A ladder of bounds on the lowest ¹Σ⁺ and ³Σ⁺ levels of LiH₂³⁺ (line with spacings R and 5R/4, R = 1.25 bohr)

Two electrons move in the continuum around fixed nuclei: H(1), Li and H(2) lie on a line in that order, with spacings R and 5R/4, where R = 1.25. In atomic units Ĥ = h₁ + h₂ + 1/r₁₂, with h = −∇²/2 − 1/r_H(1) − 3/r_Li − 1/r_H(2). Energies omit the nuclear repulsion, 3/1.25 + 3/1.5625 + 1/2.8125 ≈ 4.676. The point group is C∞v, of whose rotations about the z axis only multiples of 45° are used to sort the states. In each of the sectors ¹Σ⁺ (totally symmetric) and ³Σ⁺, the levels are E₀ ≤ E₁ ≤ …, with each multiplet counted once. Enclose E₀.

Bounds are rounded outwards (lower ones and ρ down, upper ones up). Percentage gaps come from the printed numbers.

The simplest bound unites the centres. With the hydrogen-like g_A = −∇²/2 − 5/r_A, h = (1/5)g_H(1) + (3/5)g_Li + (1/5)g_H(2), so dropping the repulsion and filling each g's shells gives at least −25 for singlets (1s²) and −15.625 for triplets (1s 2s). The states of h below −0.63 are counted by the eigenvalues above 1 of its Birman–Schwinger kernel. Expanding that in 1950 Sturmians, with a bound on the rest, shows that eigenvalue number 31 is at most 0.939, so there are only 30: 10×σ + 6×π + 3×δ + φ. Gaussian orbitals |i⟩ approximate those, and 5×σ + 3×π + δ more allow for correlation. Bounds on their residuals prove h ≥ Σ eᵢ|i⟩⟨i| − 0.63(1 − P), where P projects on all 43. These are the main ones used below, with their radius about the centre of charge, their mean inverse distance from each kind of centre (which shows where they sit) and their e:

orbital | √⟨r²⟩ | ⟨1/r_H(1)⟩ | ⟨1/r_Li⟩ | ⟨1/r_H(2)⟩ | e
1σ | 0.583 | 0.81 | 3.00 | 0.64 | −5.946
2σ | 1.46 | 1.08 | 0.88 | 0.79 | −2.787
3σ | 1.73 | 0.76 | 0.93 | 0.87 | −2.417
4σ | 2.1 | 0.58 | 0.59 | 0.65 | −1.558
5σ | 3.0 | 0.47 | 0.49 | 0.44 | −1.269
6σ | 3.5 | 0.39 | 0.47 | 0.36 | −1.140

¹Σ⁺ has 15·16/2 (σ⊗σ) + 9·10/2 (π⊗π) + 4·5/2 (δ⊗δ) + 1·2/2 (φ⊗φ) = 176 configurations. ³Σ⁺ has 15·14/2 (σ⊗σ) + 9·8/2 (π⊗π) + 4·3/2 (δ⊗δ) = 147 configurations. Without repulsion a configuration has its bare energy, the sum of its e. A state with an electron outside P is only known to lie above −5.946 − 0.63 = −6.576, a ceiling on every bound from these orbitals. Bazley's projection restores part of the repulsion: by Cauchy–Schwarz, 1/r₁₂ is at least the operator that is (Q r₁₂ Q)⁻¹ on a set Q of configurations and 0 elsewhere, so that replacement lowers every level.

Alone in Q, a configuration is lifted by 1/⟨r₁₂⟩, which is less than its true ⟨1/r₁₂⟩, while the others stay at their bare energies. The lowest few are:

sector | configuration | bare | ⟨r₁₂⟩ | bare + 1/⟨r₁₂⟩ | ⟨1/r₁₂⟩
¹Σ⁺ | (1σ)² | −5.946 − 5.946 = −11.892 | 0.7302 | −10.52 | 1.87
¹Σ⁺ | 1σ 2σ | −5.946 − 2.787 = −8.733 | 1.382 | −8.01 | 0.925
¹Σ⁺ | 1σ 3σ | −5.946 − 2.417 = −8.363 | 1.689 | −7.77 | 0.849
¹Σ⁺ | 1σ 4σ | −5.946 − 1.558 = −7.504 | 2.086 | −7.02 | 0.584
¹Σ⁺ | 1σ 5σ | −5.946 − 1.269 = −7.215 | 2.822 | −6.86 | 0.502
³Σ⁺ | 1σ 2σ | −5.946 − 2.787 = −8.733 | 1.515 | −8.07 | 0.771
³Σ⁺ | 1σ 3σ | −5.946 − 2.417 = −8.363 | 1.731 | −7.79 | 0.663
³Σ⁺ | 1σ 4σ | −5.946 − 1.558 = −7.504 | 2.095 | −7.03 | 0.555
³Σ⁺ | 1σ 5σ | −5.946 − 1.269 = −7.215 | 2.848 | −6.86 | 0.449
³Σ⁺ | 1σ 6σ | −5.946 − 1.140 = −7.086 | 3.321 | −6.78 | 0.377

With Q made of all configurations of the lowest orbitals (49 s in all), each sector's first two levels are bounded as follows:

orbitals | size of Q in ¹Σ⁺ | E₀ ≥ | E₁ ≥ | size of Q in ³Σ⁺ | E₀ ≥ | E₁ ≥
1 | 1 | −10.523 | −8.733 | 0 | −8.733 | −8.363
2 | 3 | −10.518 | −8.363 | 1 | −8.363 | −8.073
3 | 6 | −10.470 | −8.009 | 3 | −8.064 | −7.784
5 | 7 | −10.465 | −8.009 | 3 | −8.064 | −7.784
8 | 13 | −10.462 | −8.002 | 7 | −8.062 | −7.784
12 | 25 | −10.448 | −7.979 | 16 | −8.044 | −7.769
18 | 47 | −10.444 | −7.977 | 34 | −8.043 | −7.768
30 | 83 | −10.438 | −7.970 | 63 | −8.038 | −7.763
36 | 121 | −10.425 | −7.951 | 97 | −8.030 | −7.758
43 | 176 | −10.296 | −7.922 | 147 | −8.007 | −7.733

For a normalized ψ of K symmetrized correlated Gaussians, λ = ⟨Ĥ⟩ is an upper bound and r = (Ĥ − λ)ψ is the residual. If λ < ρ ≤ E₁, then (Ĥ − E₀)(Ĥ − ρ) ≥ 0, which gives Temple's E₀ ≥ λ − ‖r‖²/(ρ − λ). Even with half its kinetic energy, h is certified to stay above −11. So with T the electrons' kinetic energy and any s > 0, Ĥ + c ≥ (T + s)/2 for c = 22 + s/2. Dividing the product by Ĥ + c discounts the residual's short wavelengths, and gives the weighted bound E₀ ≥ λ − μ(ρ + c)/(ρ − λ) for a certified μ ≥ 2⟨r|(T + s)⁻¹|r⟩. Both norms are rounded up far enough to cover the rounding of λ.

¹Σ⁺ has ρ = −7.922, s = 5 and c = 24.5:

K | λ | ‖r‖² | μ | Temple's bound | weighted bound | seconds
4 | −10.107 | 23.0 | 0.122 | −20.7 | −11.033 | 0.2
8 | −10.154 | 13.0 | 0.0327 | −15.98 | −10.397 | 0.5
16 | −10.1683 | 7.98 | 0.00800 | −13.73 | −10.2274 | 1
32 | −10.17129 | 2.44 | 0.00109 | −11.26 | −10.17933 | 2.2
64 | −10.171699 | 1.26 | 0.000108 | −10.732 | −10.172495 | 5.5
128 | −10.1717371 | 0.504 | 8.59×10⁻⁶ | −10.396 | −10.1718004 | 15
256 | −10.17173998 | 0.304 | 9.39×10⁻⁷ | −10.307 | −10.17174690 | 53

In the last row ρ − λ = 2.24973998, so the weighted bound subtracts 9.39×10⁻⁷·16.578/2.24973998 ≤ 0.00000692.

³Σ⁺ has ρ = −7.733, s = 5 and c = 24.5:

K | λ | ‖r‖² | μ | Temple's bound | weighted bound | seconds
4 | −7.762 | 17.6 | 0.126 | −614.7 | −80.612 | 0.2
8 | −7.926 | 16.3 | 0.114 | −92.4 | −17.830 | 0.4
16 | −7.980 | 10.1 | 0.0340 | −48.9 | −10.289 | 0.9
32 | −7.994 | 5.20 | 0.00612 | −28.0 | −8.388 | 2.0
64 | −7.9966 | 2.24 | 0.000677 | −16.50 | −8.0397 | 5.3
128 | −7.99695 | 0.809 | 6.13×10⁻⁵ | −11.07 | −8.00085 | 15
256 | −7.996977 | 0.311 | 6.82×10⁻⁶ | −9.18 | −7.997411 | 52

In the last row ρ − λ = 0.263977, so the weighted bound subtracts 6.82×10⁻⁶·16.767/0.263977 ≤ 0.000434.

Here are the lower bounds together. In brackets is each one's gap to the best upper bound, relative to the ionization energy (the ion's ground energy, from a separate trial function, less this level's upper bound: −5.945 + 10.171 = 4.226 for ¹Σ⁺, −5.945 + 7.996 = 2.051 for ³Σ⁺).

method | ¹Σ⁺ | ³Σ⁺
united centres | −25 (351%) | −15.625 (372%)
bare | −11.892 (41%) | −8.733 (36%)
Bazley, one configuration | −10.523 (8.3%) | −8.363 (18%)
Bazley, 43 orbitals | −10.296 (2.9%) | −8.007 (0.49%)
Temple | −10.307 (3.2%) | −9.18 (58%)
weighted | −10.17174690 (0.00016%) | −7.997411 (0.021%)
E₀ ∈ | [−10.17174690, −10.17173998] | [−7.997411, −7.996977]

³Σ⁺ − ¹Σ⁺ is in [2.17432898, 2.17476990], and the first row whose bound on ³Σ⁺ proves that order is "bare". Adding at least 4.675 for the centres puts ¹Σ⁺ above −5.497, at least 1.725 above separated ground-state Li⁺ + H⁺ + H⁺ (at most −(3 − 5/16)² ≤ −7.222, by a screened 1s² trial function). Adding at least 4.675 for the centres puts ³Σ⁺ above −3.323, at least 1.677 above separated ground-state Li²⁺ + H + H⁺ (−9/2 − 1/2 = −5). The lowest triplet is ³Σ⁺, as the same methods give ³Π ≥ −7.466, ³Δ ≥ −6.737 and at least −6.576 in every other sector. The last trial functions have these means, which are not bounds (Σ runs over the electrons, and equivalent centres are averaged):

state | kinetic energy | r₁₂ | 1/r₁₂ | Σ1/r_H(1) | Σ1/r_Li | Σ1/r_H(2)
¹Σ⁺ | 7.294 | 0.861 | 1.567 | 1.646 | 5.370 | 1.278
³Σ⁺ | 5.762 | 1.67 | 0.697 | 1.782 | 3.725 | 1.498